Gap of a valence-bond solid of spins 2, 3/2, 5/2 and 3

An infinite chain repeats the sites A, B, C, D, of spins 2, 3/2, 5/2, 3. H = Σhᵢ has P(7/2) on AB, P(3) + 3P(4) on BC, P(7/2) + 3P(9/2) + 9P(11/2) on CD and P(3) + 3P(4) + 9P(5) on DA, where P(J) projects two neighbours on total spin J. Bound the bulk gap Δ.

All bounds are rounded outwards (lower ones down, upper ones up). The percentage width comes from the printed bounds, as does the percentage after “at least”, which is rounded down.

The ground state Ω has n = 1, 2, 3, 3 spin-½ singlets on AB, BC, CD, DA, which caps J at 5/2, 2, 5/2, 2, and is unique by the AKLT argument. With x = Sᵢ·Sᵢ₊₁:
AB: J = 1/2, 3/2, 5/2, 7/2 has x = −9/2, −3, −1/2, 3, so h = (2x + 9)(x + 3)(2x + 1)/630
BC: J = 1, 2, 3, 4 has x = −21/4, −13/4, −1/4, 15/4, so h = −(4x + 21)(4x + 13)(4x − 55)/13440
CD: J = 1/2, 3/2, 5/2, 7/2, 9/2, 11/2 has x = −10, −17/2, −6, −5/2, 2, 15/2, so h = (x + 10)(2x + 17)(x + 6)(32x² − 358x + 2073)/997920
DA: J = 1, 2, 3, 4, 5 has x = −8, −6, −3, 1, 6, so h = (x + 8)(x + 6)(5x² − 26x + 381)/7560

Upper bounds. The single mode ΣuᵢSᵢᶻΩ is orthogonal to Ω. Sᵢᶻ raises a bond's total spin J by at most 1, so the bond costs K|uᵢ − uᵢ₊₁|², with K the product of the top J's probability, the mean squared matrix element and the first penalty. Correlations are ⟨SᵢᶻSⱼᶻ⟩ = (Sᵢ+1)(Sⱼ+1)/3 times −n/(n+2) for each bond between.
bond | J: probability | squared element | K | −n/(n+2)
AB | 1/2: 1/4, 3/2: 2/5, 5/2: 7/20 | 5/2 → 7/2: 8/21 | 2/15 | −1/3
BC | 1: 9/16, 2: 7/16 | 2 → 3: 32/45 | 14/45 | −1/2
CD | 1/2: 1/3, 3/2: 32/75, 5/2: 6/25 | 5/2 → 7/2: 10/7 | 12/35 | −3/5
DA | 1: 3/5, 2: 2/5 | 2 → 3: 6/5 | 12/25 | −3/5
For uᵢ = (−1)ⁱ a cell has energy 7984/1575 and squared norm 5495/141, so Δ ≤ 0.131. Optimizing a plane wave that alters Ω's matrix-product tensors on 1, 2, 3 sites (29, 130, 604 parameters, 2 s) gives Δ ≤ 0.127, 0.0995, 0.0980 at a phase per cell of 0. On 2 sites, waves with Sᶻ = 0, 1, 2 give 0.0995, 0.0995, 0.301.

On three sites the penalized spins of the two bonds overlap by 6j symbols. The lowest sectors of h₁ + h₂ with several states in which both bonds can be penalized:
sites | total spin | bond spins | overlaps | least nonzero level
ABC | 2 | 7/2 × 3,4 | [[3√42/70,√10/70]] | 1225E³ − 6125E² + 8473E − 3384 = 0, E = 0.7209
ABC | 3 | 7/2 × 3,4 | [[3√35/35,1/7]] | 245E³ − 1225E² + 1637E − 531 = 0, E = 0.4806
ABC | 4 | 7/2 × 3,4 | [[√231/21,√5/7]] | 147E³ − 735E² + 907E − 165 = 0, E = 0.2191
BCD | 2 | 3,4 × 7/2 | [[3√35/35], [1/7]] | 245E³ − 1225E² + 1637E − 531 = 0, E = 0.4806
BCD | 3 | 3,4 × 7/2,9/2 | [[√210/21,√231/42], [√66/21,√15/42]] | 2058E⁴ − 16464E³ + 42406E² − 36267E + 4455 = 0, E = 0.1465
BCD | 4 | 3,4 × 7/2,9/2,11/2 | [[√462/63,23√33/198,1/√22], [√22/7,5√77/154,1/√462]] | 0.8734
CDA | 3/2 | 7/2 × 3,4 | [[3√35/35,1/7]] | 245E³ − 1225E² + 1637E − 531 = 0, E = 0.4806
CDA | 5/2 | 7/2,9/2 × 3,4,5 | [[29√210/630,13√2/42,√33/63], [√2310/126,√22/42,√3/126]] | 0.1284
CDA | 7/2 | 7/2,9/2,11/2 × 3,4,5 | [[√7/14,11√165/210,√110/35], [5√14/28,89√330/4620,4√55/385], [√2/6,√(3/770),1/√13860]] | 0.7277
DAB | 3/2 | 3 × 7/2 | [[√70/35]] | 35E² − 70E + 33 = 0, E = (35 − √70)/35
DAB | 5/2 | 3,4 × 7/2 | [[3√35/35], [1/7]] | 245E³ − 1225E² + 1637E − 531 = 0, E = 0.4806
DAB | 7/2 | 3,4,5 × 7/2 | [[√231/21], [√165/35], [1/√210]] | 1470E⁴ − 20580E³ + 75013E² − 81588E + 13365 = 0, E = 0.1979
Over all sectors, listed or not, the nonzero levels are at least 0.2191 on ABC; 0.1465 on BCD; 0.1283 on CDA; 0.1978 on DAB. As H² ≥ Σ(hᵢ + hᵢ₊₁)² − Σhᵢ², and h² is at most its largest weight times h, H² ≥ γH holds with γ, set by CD, equal to 0.1465 + 0.1283 − 9, which is not positive.

Lower bounds. Let εₘ be the least nonzero level of m consecutive terms with open ends. Terms more than 1 apart commute, so their products are ≥ 0, and ‖h‖ ≤ 9. Squaring the block and adding its translates, as Knabe did, then gives Δ ≥ (mεₘ − 9)/(m − 1), which no length below makes positive. More flexibly, a semidefinite program makes Σᵢⱼhᵢhⱼ/(m − |i − j|) − γΣhᵢ/m + Y⊗1 − 1⊗Y ≥ 0 on the block, where Y acts on the excited states of m − 1 terms, within each total spin. Over all translates Y cancels and only distant products are missing, so H² ≥ γH and Δ ≥ γ.
m | largest matrix | εₘ ≥ | its total spin and sites | unknowns in Y | γ | seconds
2 | 5 | 0.1283 | 5/2, CDA | 9 | fails (≈ −0.79) | 0.08
3 | 18 | 0.1191 | 1, BCDA | 152 | fails (≈ −0.018) | 0.3
4 | 92 | 0.1127 | 5/2, BCDAB | 2752 | 0.0888 | 9
5 | 462 | 0.1131 | 0, BCDABC | – | not run | 2

What mattered at m = 4. Each version of that inequality is limited by a worst block state (uncertified), whose products at distance 0, 1, … add up to about the best γ, in units of its energy. With Y = 0 it has 36, 48, 12, 4% of its energy on successive terms, whereas Y forces equal shares, on average over where the block starts.
version | % of its energy in the leading parts of h | products by distance | γ
Y = 0 | DA(3): 44, CD(7/2): 35, AB(7/2): 12, DA(4): 4, the rest: 5 | 1.120, −1.400, 0.138, 0.002 | none
no products beyond distance 1 | CD(7/2): 33, DA(3): 23, BC(3): 20, AB(7/2): 16, the rest: 8 | 1.156, −1.378 | none
full | CD(7/2): 38, DA(3): 25, BC(3): 19, AB(7/2): 14, the rest: 4 | 1.0725, −1.1520, 0.1654, 0.0031 | 0.0888

So 0.0888 ≤ Δ ≤ 0.0980, a width of 9.4% of the upper bound. The bound from the best explicit u above is too high by at least 33%.